Replacing the long-range repulsion in an 11-dot piece of the triangular lattice by a short-range lower bound

The dots, with one orbital each, lie on a triangular grid:

   1           2
 3   4   5   6   7
   8   9  10
        11

The 18 nearest-neighbour bonds are 3–4–5–6–7, 8–9–10–11, 1–3, 1–4, 2–6, 2–7, 3–8, 4–8, 4–9, 5–9, 5–10, 6–10 and 9–11. The Hamiltonian is H = −t Σ hᵢⱼ + U Σ nᵢ↑nᵢ↓ + Σ Vᵢⱼnᵢnⱼ, where hᵢⱼ = Σσ (c†ᵢσ cⱼσ + h.c.) hops along a bond. Here t = 1 and U = 12, so energies are in units of t. The last sum has each pair of dots once. At r spacings apart, Vᵢⱼ is 3/r rounded to 0.01.

E₀ is the lowest energy of this finite extended Hubbard model with three electrons. How much of the repulsion can a short-range model keep, while staying below it as an operator?

Bounds are rounded outwards (lower ones down, upper ones up), and the uniform repulsion W is rounded down. Errors come from the printed numbers.

Up to one-body terms the repulsion is ½Σᵢⱼ Vᵢⱼnᵢnⱼ, with Vᵢᵢ = U. Some of its rows are:
dot 1: 12.00, 1.00, 3.00, 3.00, 1.73, 1.13, 0.83, 1.73, 1.50, 1.13, 1.00
dot 2: 1.00, 12.00, 0.83, 1.13, 1.73, 3.00, 3.00, 0.87, 1.13, 1.50, 1.00
dot 3: 3.00, 0.83, 12.00, 3.00, 1.50, 1.00, 0.75, 3.00, 1.73, 1.13, 1.13
dot 4: 3.00, 1.13, 3.00, 12.00, 3.00, 1.50, 1.00, 3.00, 3.00, 1.73, 1.50
dot 5: 1.73, 1.73, 1.50, 3.00, 12.00, 3.00, 1.50, 1.73, 3.00, 3.00, 1.73
dot 6: 1.13, 3.00, 1.00, 1.50, 3.00, 12.00, 3.00, 1.13, 1.73, 3.00, 1.50

Put xᵢ = nᵢ − ρᵢ, with ρ = (0.21, 0.36, 0.33, 0.31, 0.19, 0.26, 0.38, 0.23, 0.32, 0.23, 0.18) rounded from the density of H's numerical ground state, so that Σxᵢ = 0; all eigenvalues below are on such neutral vectors. If V − W is positive semidefinite on them, dropping ½x·(V − W)x can only lower the energy. This is Onsager's argument, and it leaves the repulsion W and a one-body potential. The simpler model's ground state, tried in the full H, also gives an upper bound. A uniform on-site W can be as large as V's least eigenvalue, 7.935, whose charge pattern is (0.08, 0.09, −0.20, −0.12, 0.41, −0.51, 0.11, 0.37, −0.54, 0.26, 0.05). With W = 7.93, the dropped term's mean in H's numerical ground state is spread over V's eigenvectors as follows.

eigenvalue v | ⟨x²⟩ along it | ½(v − 7.93)⟨x²⟩
7.935 | 0.2622 | 0.001
8.067 | 0.2651 | 0.018
8.257 | 0.2500 | 0.041
8.423 | 0.2405 | 0.059
8.977 | 0.3575 | 0.187
9.297 | 0.2626 | 0.179
10.234 | 0.2011 | 0.232
10.843 | 0.1864 | 0.271
13.320 | 0.1013 | 0.273
15.997 | 0.0510 | 0.206

A small semidefinite program then chooses, for each of two ranges, a W that is positive semidefinite on neutral vectors and makes that mean nearly least, and V − W ⪰ 0 is checked exactly after rounding. The table has each entry where some W isn't 0.

dot or pair | V | W on-site | W up to one bond
1 | 12.00 | 8.51 | 10.54
2 | 12.00 | 8.82 | 10.51
3 | 12.00 | 8.42 | 10.30
4 | 12.00 | 8.04 | 9.98
5 | 12.00 | 7.70 | 9.19
6 | 12.00 | 7.86 | 9.77
7 | 12.00 | 8.91 | 10.06
8 | 12.00 | 7.68 | 9.12
9 | 12.00 | 7.87 | 9.39
10 | 12.00 | 7.95 | 9.52
11 | 12.00 | 8.90 | 10.40
1–3 | 3.00 | 0 | 1.55
1–4 | 3.00 | 0 | 1.41
2–6 | 3.00 | 0 | 1.29
2–7 | 3.00 | 0 | 1.44
3–4 | 3.00 | 0 | 1.30
3–8 | 3.00 | 0 | 0.89
4–5 | 3.00 | 0 | 0.89
4–8 | 3.00 | 0 | 0.88
4–9 | 3.00 | 0 | 0.84
5–6 | 3.00 | 0 | 0.86
5–9 | 3.00 | 0 | 0.79
5–10 | 3.00 | 0 | 0.78
6–7 | 3.00 | 0 | 1.10
6–10 | 3.00 | 0 | 0.80
8–9 | 3.00 | 0 | 0.66
9–10 | 3.00 | 0 | 0.82
9–11 | 3.00 | 0 | 1.10
10–11 | 3.00 | 0 | 1.21

Each interacting model's energy is certified by Cholesky factorization in every spin sector, in about 0.04 s. The best determinant found gives −3.614, which is 0.366 above the last row's upper bound. Errors are measured from that bound, as shares of this correlation energy.

W | largest eigenvalue of V − W | dropped term's mean in H's state | Σ⟨nᵢ↑nᵢ↓⟩ in the simpler model | E₀ ≥ | E₀ ≤ | lower bound's error
none (Hartree) | 16.00 | 10.102 | 0.21 | −15.395 | −1.355 | 3119%
uniform on-site | 8.07 | 1.467 | 0.04 | −5.584 | −3.769 | 438%
on-site | 7.68 | 1.115 | 0.04 | −5.245 | −3.756 | 346%
up to one bond | 3.37 | 0.324 | 0.02 | −4.317 | −3.967 | 92%
all of V | 0.00 | 0.000 | 0.02 | −3.981 | −3.980 | –

Cutting V off in the fluctuations x, while keeping the one-body potential, isn't safe. Taking U alone or U and the bonds' Vᵢⱼ as W leaves least eigenvalues of −4.07 and −4.50 in V − W, and gives energies of about −1.100 and −3.783, both above E₀.